Frustrating spins 1 on a 7-site fragment of the face-centred cubic lattice

All 7 sites have spin s = 1. H = Σ J Sᵢ·Sⱼ over 11 bonds:
J = 2 on 2–4, 3–4, 3–6, 3–7, 5–6
J = 1 on 1–3
J = x on 2–3, 3–5, 4–6, 4–7, 6–7
As x rises from 0, bound the first point x* at which the ground state's total spin changes.

Bounds are rounded outwards (lower ones down, upper ones up), and the intercepts and slopes of the states' lines are rounded up. Percentages come from the printed bounds.

Write H = A + xB. For x ≤ 0, Lieb–Mattis applies to the sublattices {1,4,6,7} and {2,3,5}, of spins 4×1 = 4 and 3×1 = 3, so S = 1. Let E be the lowest energy with S = 1, and F that of the other 7 sectors. Certified diagonalization (<0.1 s) gives, at x = 0:
S | multiplets | energy ≥ | slope ⟨B⟩ ≤
0 | 36 | −13.893 | 3.722
1 | 91 | −15.150 | 3.982
2 | 105 | −14.145 | 3.790
3 | 84 | −12.439 | 3.254
4 | 49 | −9.443 | 3.285
The 3 sectors left out have energy ≥ −5.553.

Split B into solvable pieces, with S(…) summing spins:
  S₃·S(2,5) ≥ −1×(2 + 1) = −3
  0.5 S(4,6,7)² ≥ 0
Subtract the squares' s(s+1) terms, 1.5×2 = 3. So B ≥ −3 − 3 = −6. By Weyl, F ≥ −14.145 − 6x while E's state at x = 0 gives E ≤ −15.149 + 3.982x, so x* ≥ 1.004/9.982 ≥ 0.100.

E and F are concave, so they lie above their chords and below their states' lines ⟨A⟩ + x⟨B⟩. The spin holds while one of E's lines is under F's chords, and has changed once one of F's lines is under E's chords. A coarse scan first finds the spin changed at x = 2, so start there.
x = 2: E ≥ −15.558 with line −8.272 − 3.642x, and F ≥ −15.965 (S = 2) with line −7.312 − 4.325x.
  −15.149 + 3.982x minus F's chord is −1.004 at 0 and 8.78 at 2, so x* ≥ 2×1.004/9.784 ≥ 0.20.
  −7.312 − 4.325x minus E's chord is 7.838 at 0 and −0.404 at 2, so x* ≤ 2×7.838/8.242 ≤ 1.91.
x = 1: E ≥ −13.14 with line −12.425 − 0.713x, and F ≥ −12.561 (S = 2) with line −10.585 − 1.975x.
  −15.149 + 3.982x minus F's chord is −1.004 at 0 and 1.394 at 1, so x* ≥ 1×1.004/2.398 ≥ 0.41.
  −7.312 − 4.325x minus E's chord is 1.503 at 1 and −0.404 at 2, so x* ≤ 1 + 1×1.503/1.907 ≤ 1.79.
x = 0.7: E ≥ −13.174 with line −13.892 + 1.027x, and F ≥ −12.205 (S = 2) with line −11.991 − 0.305x.
  [0, 0.7] is safe: at worst, where two of E's lines meet at 1.257/2.955, −13.455 < −12.967.
  [0.7, 1] is safe: at worst, at 1, −13.138 < −12.561.
  −12.425 − 0.713x minus F's chord is −0.577 at 1 and 2.114 at 2, so x* ≥ 1 + 1×0.577/2.691 ≥ 1.21.
x = 1.5: E ≥ −13.992 with line −10.2 − 2.527x, and F ≥ −13.986 (S = 2) with line −8.702 − 3.522x.
  [1, 1.5] is safe: at worst, at 1.5, −13.990 < −13.986.
  −10.2 − 2.527x minus F's chord is −0.0045 at 1.5 and 0.711 at 2, so x* ≥ 1.5 + 0.5×0.0045/0.7155 ≥ 1.503.
  −8.702 − 3.522x minus E's chord is 0.007 at 1.5 and −0.188 at 2, so x* ≤ 1.5 + 0.5×0.007/0.195 ≤ 1.518.
x = 1.525: E ≥ −14.0559 with line −10.0959 − 2.5967x, and F ≥ −14.0739 (S = 2) with line −8.6242 − 3.5735x.
  −10.0959 − 2.5967x minus F's chord is −0.00495 at 1.5 and 0.0180325 at 1.525, so x* ≥ 1.5 + 0.025×0.00495/0.0229825 ≥ 1.5053.
  −8.702 − 3.522x minus E's chord is 0.007 at 1.5 and −0.01715 at 1.525, so x* ≤ 1.5 + 0.025×0.007/0.02415 ≤ 1.5073.

So 1.5053 ≤ x* ≤ 1.5073. The width is 0.13% of the lower end, and Weyl's bound reached 6.6% of that end. To first order in x, S = 3 would cross at (−12.439 + 15.15)/(3.982 − 3.254) ≈ 3.72. Classical spins start to cant near 0.465. Further diagonalization finds a ground state with S = 2 at x = 1.52, 2, 3, 5 and 10.